Ground-state bootstrap of an anharmonic well in a magnetic field

A spinless particle of unit mass and charge moves in ℝ², with ħ = 1, in a uniform field B = 3 across the plane. H = ½(p − A)² + V, with A = ½B(−y, x) and
  V = 2x² + 0.5y² + 0.25y⁴ + 2x²y² − 0.5xy².
Bound the ground energy E₀ on both sides.

Bounds, including those on V and trial energies, are rounded outwards (lower ones down, upper ones up). Widths, growth factors and percentages come from the printed numbers, and keep two significant digits.

Expanded,
  H = 0.5p_x² + 0.5p_y² − 1.5xp_y + 1.5yp_x + 2x²y² + 0.25y⁴ − 0.5xy² + 3.125x² + 1.625y².
Means are averaged over the symmetry y → −y with complex conjugation. The equations of motion are
  i[H, x] = p_x + 1.5y
  i[H, y] = p_y − 1.5x
  i[H, p_x] = 1.5p_y − 4xy² + 0.5y² − 6.25x
  i[H, p_y] = −1.5p_x − 4x²y − y³ + xy − 3.25y
and stationarity gives
  O = y: ⟨p_y⟩ − 1.5⟨x⟩ = 0
  O = p_x: 1.5⟨p_y⟩ − 4⟨xy²⟩ + 0.5⟨y²⟩ − 6.25⟨x⟩ = 0
  O = xy: ⟨xp_y⟩ + ⟨yp_x⟩ − 1.5⟨x²⟩ + 1.5⟨y²⟩ = 0
  O = xp_x: ⟨p_x²⟩ + 1.5⟨xp_y⟩ + 1.5⟨yp_x⟩ − 4⟨x²y²⟩ + 0.5⟨xy²⟩ − 6.25⟨x²⟩ = 0
  O = yp_y: ⟨p_y²⟩ − 1.5⟨xp_y⟩ − 1.5⟨yp_x⟩ − 4⟨x²y²⟩ − ⟨y⁴⟩ + ⟨xy²⟩ − 3.25⟨y²⟩ = 0
No operator lowers the ground energy, so ⟨O†[H, O]⟩ ≥ 0:
  O = x − iy: −⟨xp_y⟩ + ⟨yp_x⟩ + 1.5⟨x²⟩ + 1.5⟨y²⟩ + 1 ≥ 0
  O = p_x + ip_y: −1.5⟨p_x²⟩ − 1.5⟨p_y²⟩ − 4⟨x²yp_x⟩ + 4⟨xy²p_y⟩ − ⟨y³p_x⟩ + ⟨xyp_x⟩ − 0.5⟨y²p_y⟩ + 6.25⟨xp_y⟩ − 3.25⟨yp_x⟩ + 2⟨x²⟩ + 3.5⟨y²⟩ − 0.5⟨x⟩ + 4.75 ≥ 0
  O = p_x − ip_y: 1.5⟨p_x²⟩ + 1.5⟨p_y²⟩ + 4⟨x²yp_x⟩ − 4⟨xy²p_y⟩ + ⟨y³p_x⟩ − ⟨xyp_x⟩ + 0.5⟨y²p_y⟩ − 6.25⟨xp_y⟩ + 3.25⟨yp_x⟩ + 2⟨x²⟩ + 3.5⟨y²⟩ − 0.5⟨x⟩ + 4.75 ≥ 0
  O = p_x − ix: −⟨p_x²⟩ + 1.5⟨xp_y⟩ − 1.5⟨yp_x⟩ − 4⟨x²y²⟩ + 0.5⟨xy²⟩ − 6.25⟨x²⟩ + 2⟨y²⟩ + 3.625 ≥ 0
  O = p_y − iy: −⟨p_y²⟩ + 1.5⟨xp_y⟩ − 1.5⟨yp_x⟩ − 4⟨x²y²⟩ − ⟨y⁴⟩ + ⟨xy²⟩ + 2⟨x²⟩ − 1.75⟨y²⟩ − 0.5⟨x⟩ + 2.125 ≥ 0
Products of x and p are Weyl-ordered.

The lowest Landau level and V ≥ −0.001, which a sum of squares proves, give E₀ ≥ 1.499. With mixed moments, H equals 2.14 + v†Gv, where the positive pivots of G's Gaussian elimination show that it is a sum of squares:
  v = (p_y, ip_x, y², ixy, iy, x, 1), G = [0.5, −0.346, 0, 0.087, −0.931, −0.75, 0; −0.346, 0.5, −0.019, 0, 0.75, 1.24, −0.0156; 0, −0.019, 0.25, −0.004, −0.008, −0.053, −0.078; 0.087, 0, −0.004, 2, −0.197, 0.036, −0.0036; −0.931, 0.75, −0.008, −0.197, 1.781, 1.69, −0.0064; −0.75, 1.24, −0.053, 0.036, 1.69, 3.125, −0.0435; 0, −0.0156, −0.078, −0.0036, −0.0064, −0.0435, 0.031], pivots ≈ 0.50, 0.26, 0.25, 2.0, 0.0028, 0.0047, 0.0048
So E₀ ≥ 2.14.

By themselves, squares O†O with O above weight 2 add nothing, since their leading terms can't cancel. They count in the rows that impose both ⟨O†O⟩ ≥ 0 and ⟨O†[H, O]⟩ ≥ 0. The weights are 1 for x and y and 2 for each momentum. The table has the least and greatest ⟨H⟩ that the constraints allow, for all O up to a weight, from exactly checked semidefinite duals. The width between them is relative to E₀ − min V ≈ 2.28.

constraints | free moments | lower | upper | width | seconds
squares only | 16 | 2.14 | none | — | 0.03
both, weight 2 | 12 | 2.14 | 2.59 | 0.20 | 0.05
both, weight 3 | 26 | 2.28012 | 2.2873 | 0.0031 | 0.1
both, weight 4 | 42 | 2.2806026 | 2.280651 | 2.1×10⁻⁵ | 0.5
both, weight 5 | 69 | 2.28060423 | 2.28060428 | 2.2×10⁻⁸ | 3

A trial state with 46 oscillator states a mode gives E₀ ≤ 2.28060425. With constraints left out at weight 3, each bound's distance from the opposite end of the best interval, [2.28060423, 2.28060425], grows by the factor in brackets:

restriction | lower | upper
momenta appear in no product | 2.2755 (×11) | 2.46 (×27)
no O above weight 2 mixes variables | 2.222 (×120) | 2.344 (×9.5)
⟨O†[H, O]⟩ ≥ 0 only to weight 2, stationarity kept | 2.14 (×290) | 2.59 (×46)
⟨O†O⟩ only to weight 2 | 2.15 (×270) | 2.51 (×34)

With ⟨H⟩ at most the trial state's energy, the constraints bound other means, beside uncertified values.

mean of | certified at weight 3 | an optimum with squares only
L = xp_y − yp_x | [0.0233, 0.0247] | 0.058
x² + y² | [0.4310, 0.4324] | 0.50
x | [0.0219, 0.0236] | 0.030
x² − y² | [−0.07803, −0.07705] | −0.14
(x² + y²)² | [0.3686, 0.3721] | not fixed

The trial states (x + iy)ᵐ exp(−(x² + y²)/4v) have energies
  m = 0: 0.25/v + 4.75v + 2.75v² ≤ 2.310 at v = 0.21
  m = 1: 0.5/v − 1.5 + 9.5v + 8.25v² ≤ 3.230 at v = 0.2
At B = 0, weight 3 and a trial state put the ground energy in [1.76174, 1.76274], so the diamagnetic shift is in [0.51786, 0.51887]. Keeping the zero-field state adds B²⟨x² + y²⟩/8 ≈ 0.5974, which is 15% above the shift's upper bound. In other fields, at weight 3:

B | E₀ | ⟨xp_y − yp_x⟩
1.5 | [1.902, 1.914] | [0.0102, 0.0167]
4.5 | [2.8106, 2.8150] | [0.0324, 0.0398]
6 | [3.4270, 3.4298] | [0.0421, 0.0490]